Density-matrix conditions for aniline in the Pariser–Parr–Pople model

The molecule is C₆H₇N, with the SMILES Nc1ccccc1. Its seven heavy atoms, numbered in that order, have one π orbital each, and the seven bonds are 1–2–…–7 and 2–7. The Hamiltonian is H = −t Σ hᵢⱼ + Σ εᵢnᵢ + U Σ nᵢ↑nᵢ↓ + Σ Vᵢⱼ(nᵢ − zᵢ)(nⱼ − zⱼ), where hᵢⱼ = Σσ (c†ᵢσ cⱼσ + h.c.) hops along a bond. Here t = 2.4 eV and U = 11.26 eV. The site energy εᵢ is −10 eV on nitrogen 1, and 0 elsewhere. The core charge zᵢ is 2 on atom 1, and 1 elsewhere. The geometry is idealized as flat, with bonds of 1.4 Å, regular rings and radial bonds from the rings. The last sum has each pair of atoms once. At r Å apart, Vᵢⱼ is Ohno's form U/√(1 + (Ur/14.4)²) rounded to 0.01 eV, which at the shortest distances gives 7.59 eV at 1.40 Å, 5.25 eV at 2.425 Å and 4.68 eV at 2.80 Å.

We bound E₀, the lowest energy of this finite lattice model with eight π electrons and any spin, by minimizing ⟨H⟩ under conditions that every two-electron density matrix obeys. The dual solutions are verified in interval arithmetic.

Bounds are rounded outwards (lower ones down, upper ones up). Gaps, gains and their percentages come from the printed numbers.

The Hückel levels are −10.609, −4.654, −2.400, −2.161, 2.400, 2.554 and 4.870 eV, so eight free electrons close a shell below a gap of 4.561 eV. The best determinant found gives E₀ ≤ −23.049 eV and a Lanczos vector of spin 0 over 1225 determinants gives E₀ ≤ −23.847 eV, a correlation energy of 0.798 eV.

Averaged over spin rotations and the symmetry (3↔7, 4↔6), the one- and two-electron density matrices have 365 distinct entries, which fix ⟨H⟩ and are tied by ⟨Σnᵢ⟩ = 8 and ⟨c†c(Σnᵢ − 8)⟩ = 0. Condition D asks for ⟨A†A⟩ ≥ 0 for every combination A of products cc, which gives blocks of 28 singlet and 21 triplet pairs. Alone, it lets all 28 electron pairs take the ground state of two electrons with the one-body terms divided by 7, after the products of charges are expanded. That energy is at least −8.1241 eV for a singlet and −8.1198 eV for a triplet, so E₀ ≥ 148.5 + 28×(−8.1241) = −78.9748 eV. This puts 4.26 electrons in one orbital.

Q does the same for c†c†, and G for c†c less a constant, with 49 charge and 49 spin operators. T1 and T2 ask for ⟨A†A + AA†⟩ ≥ 0 with A made of ccc or of c†cc, in which three-electron terms cancel; T2 has 343 spin-½ and 147 spin-3/2 operators. Symmetry splits the blocks further.

conditions | largest block | seconds | E₀ ≥ | gap/correlation energy
DQ | 18 | 0.1 | −30.912 | 885%
DG | 29 | 0.5 | −24.098 | 31%
DQG | 29 | 0.5 | −23.987 | 18%
DQG + T1 | 60 | 1.5 | −23.882 | 4.4%
DQG + T2 terms within a bond | 29 | 0.6 | −23.987 | 18%
DQG + T2 terms on any two atoms | 77 | 1.0 | −23.962 | 14%
DQG + T1 + T2 | 185 | 10 | −23.865 | 2.3%

The optima found violate the missing conditions by these lowest eigenvalues, for A with a unit vector of coefficients over distinct products of spin orbitals.

optimum | Q (singlet, triplet) | G (charge, spin) | T1 (spin ½, 3/2) | T2 (spin ½, 3/2)
D | −3.0, −3.0 | −12, −13 | −3.0, −3.0 | −13, −13
DQ | imposed | −2.0, −0.34 | −0.50, −0.50 | −2.0, −0.34
DG | −0.033, −0.0096 | imposed | −0.030, −0.011 | −0.037, −0.017
DQG | imposed | imposed | −0.0081, −0.0054 | −0.013, −0.0092
DQG + T1 | imposed | imposed | imposed | −0.0012, −0.0011

A most violated T2 operator at the DQG optimum has 5%, 27% and 68% of its weight on one, two and three atoms. Of the 0.122 eV that T1 and T2 gain together, T1 alone brings 86% and T2 within bonds 0%. Taking one block out of DQG lowers its unrounded bound (in eV) by 4.340 for G's charge block, 0.253 for G's spin block, 0.070 for Q's singlets, 0.027 for D's singlets and 0.010 for Q's triplets, and by under 0.001 for D's triplets. Some of the uncertified optimal moments compare with the symmetry-averaged trial state's as follows.

moment | DQ | DQG | all five | trial state
⟨n₁⟩ | 1.746 | 1.814 | 1.817 | 1.818
⟨n₂⟩ | 1.213 | 1.001 | 1.001 | 1.000
⟨n₃⟩ | 1.020 | 1.084 | 1.084 | 1.084
⟨n₄⟩ | 1.000 | 0.983 | 0.982 | 0.982
⟨n₅⟩ | 1.000 | 1.051 | 1.050 | 1.050
⟨n₁↑n₁↓⟩ | 0.747 | 0.817 | 0.820 | 0.821
⟨n₂↑n₂↓⟩ | 0.213 | 0.213 | 0.217 | 0.218
⟨n₃↑n₃↓⟩ | 0.020 | 0.237 | 0.244 | 0.245
⟨n₄↑n₄↓⟩ | 0.0005 | 0.185 | 0.192 | 0.193
⟨n₅↑n₅↓⟩ | 0.000 | 0.219 | 0.226 | 0.227
⟨h₁₂⟩ | 0.797 | 0.844 | 0.840 | 0.838
⟨h₂₃⟩ | 0.130 | 1.156 | 1.163 | 1.165
⟨h₃₄⟩ | 0.006 | 1.296 | 1.304 | 1.306
⟨h₄₅⟩ | 0.0002 | 1.259 | 1.267 | 1.269
⟨S₁·S₂⟩ | 0.000 | −0.060 | −0.061 | −0.060
⟨S₂·S₃⟩ | 0.00009 | −0.190 | −0.182 | −0.181
⟨S₃·S₄⟩ | 0.0001 | −0.243 | −0.232 | −0.231
⟨S₄·S₅⟩ | 0.000 | −0.230 | −0.220 | −0.219
natural occupation 3 | 1.000 | 1.937 | 1.941 | 1.944
natural occupation 4 | 1.000 | 1.932 | 1.937 | 1.940
natural occupation 5 | 1.000 | 0.068 | 0.063 | 0.059
natural occupation 6 | 1.000 | 0.065 | 0.061 | 0.059

As the electron number N varies, the first three rungs give these lower bounds.

N | best determinant | trial spin | E₀ ≤ | DQ | DG | DQG | last gap/correlation energy
6 | −20.632 | 0 | −21.746 | −27.697 | −22.109 | −21.981 | 21%
7 | −25.290 | 1/2 | −26.042 | −35.861 | −26.535 | −26.345 | 40%
8 | −23.049 | 0 | −23.847 | −30.912 | −24.098 | −23.987 | 18%
9 | −11.552 | 1/2 | −12.191 | −16.500 | −12.899 | −12.502 | 49%
10 | 6.593 | 1 | 6.077 | 3.574 | 5.269 | 5.800 | 54%